Diffusion coefficient of a generalized exclusion process with up to 3 particles a site

Each site of an infinite chain holds 0 to 3 particles. Strings of adjacent sites change at these rates:
10 ⇌ 01: 2 both ways
11 ⇌ 02: 2 both ways
12 ⇌ 03: 4 forward, 2 back
20 ⇌ 11: 2 both ways
21 ⇌ 12: 3 both ways
22 ⇌ 13: 6 forward, 3 back
30 ⇌ 21: 2 forward, 4 back
31 ⇌ 22: 3 forward, 6 back
32 ⇌ 23: 4 both ways
In equilibrium the sites are independent, and 0, 1, 2, 3 have probabilities 27/41, 9/41, 3/41, 2/41. Particles are conserved, so there is no gap: if nothing else is conserved, hydrodynamics predicts that a wave of small wave number k relaxes at the rate Dk². Bound the Green–Kubo coefficient D.

Bounds are rounded outwards (lower ones down, upper ones up). Percentages come from the printed bounds, and the one after “at least” is rounded down.

The density is 21/41, and the particle number's variance per site is χ = 1158/1681. By the Varadhan–Spohn formula, Dχ is the infimum of ΣPc(d + δG)². The sum is over the forward moves, of probability P, rate c and particle displacement d, and δG is the change in any weighted count G of local patterns. G = 0 gives Dχ ≤ (243/1681)(2) + (81/1681)(2) + (27/1681)(4) + (81/1681)(2) + (27/1681)(3) + (9/1681)(6) + (54/1681)(2) + (18/1681)(3) + (6/1681)(4) = 1239/1681, so D ≤ 413/386.

Upper bounds. Let N count a pattern, with * for any site. Scaling one count optimally removes b²/A, where b = ΣPc·d·δG and A = ΣPc·δG². For G = N(13) − N(31), the flux Pc, in units of 1/2825761, splits by (d, δG) as (1, −2): 2268, (1, −1): 129492, (1, 0): 1699359, (1, 1): 249696, (1, 2): 1944. The distinct gains from a pattern of up to 2 sites that contains no 0, alone or less its mirror image:
G | b | A | D ≤
N(12) | −729/68921 | 0.1926 | 1.070
N(13) | 0.02115 | 0.08628 | 1.063
N(23) | 648/68921 | 0.03278 | 1.067
N(12) − N(21) | −0.02115 | 0.3514 | 1.069
N(13) − N(31) | 0.04231 | 0.1402 | 1.052
N(23) − N(32) | 0.01880 | 0.08729 | 1.065
Together, N(13) − N(31), N(23) − N(32) and N(12) − N(21) have A = [[0.1402,−0.03455,−0.03937], [−0.03455,0.08729,0.03799], [−0.03937,0.03799,0.3514]] and b = (0.04231, 0.01880, −0.02115). The weights −A⁻¹b = (−0.382, −0.393, 0.0599) remove b·A⁻¹b, and give D ≤ 1.034.

Lower bounds. Take other reversible rates a, of either sign, on the same moves, such that forward minus backward rates in a window equal h(window less its last site) − h(window less its first). Then ΣPa·δG = 0 for every G, and Cauchy–Schwarz gives Dχ ≥ (ΣPad)²/Σ(Pa²/c).
With each rule padded to 2 sites, take a = 4 for 10→01, 4 for 11→02, 10 for 12→03, 4 for 20→11, 10 for 21→12, 2 for 22→13, 5 for 30→21, 1 for 31→22, 1 for 32→23. Then h = 4[1] + 4[2] + 5[3], where brackets test a pattern. So Dχ ≥ (2472/1681)²/(3.274), and D ≥ 0.9588.

Optimizing over all patterns, or all such rates, within a window:
sites | independent choices of a | D ≥ | D ≤ | seconds
2 | 3 | 0.9592 | 1.0340 | 0.01
3 | 3 | 0.9592 | 1.0318 | 0.06
4 | 24 | 1.0257 | 1.0314 | 1
5 | 78 | 1.0268 | – | 1

So 1.0268 ≤ D ≤ 1.0314, a width of 0.45% of the upper bound. The uncorrelated estimate G = 0 is too high by at least 3.7%. With the same rates at other densities (a on 4 sites, G on 3):
density | bound from G = 0 | D ≥ | D ≤
789/20441 | 1.843 | 1.841 | 1.842
105/821 | 1.537 | 1.531 | 1.532
9/5 | 1.089 | 0.9924 | 1.019
183/67 | 1.931 | 1.901 | 1.909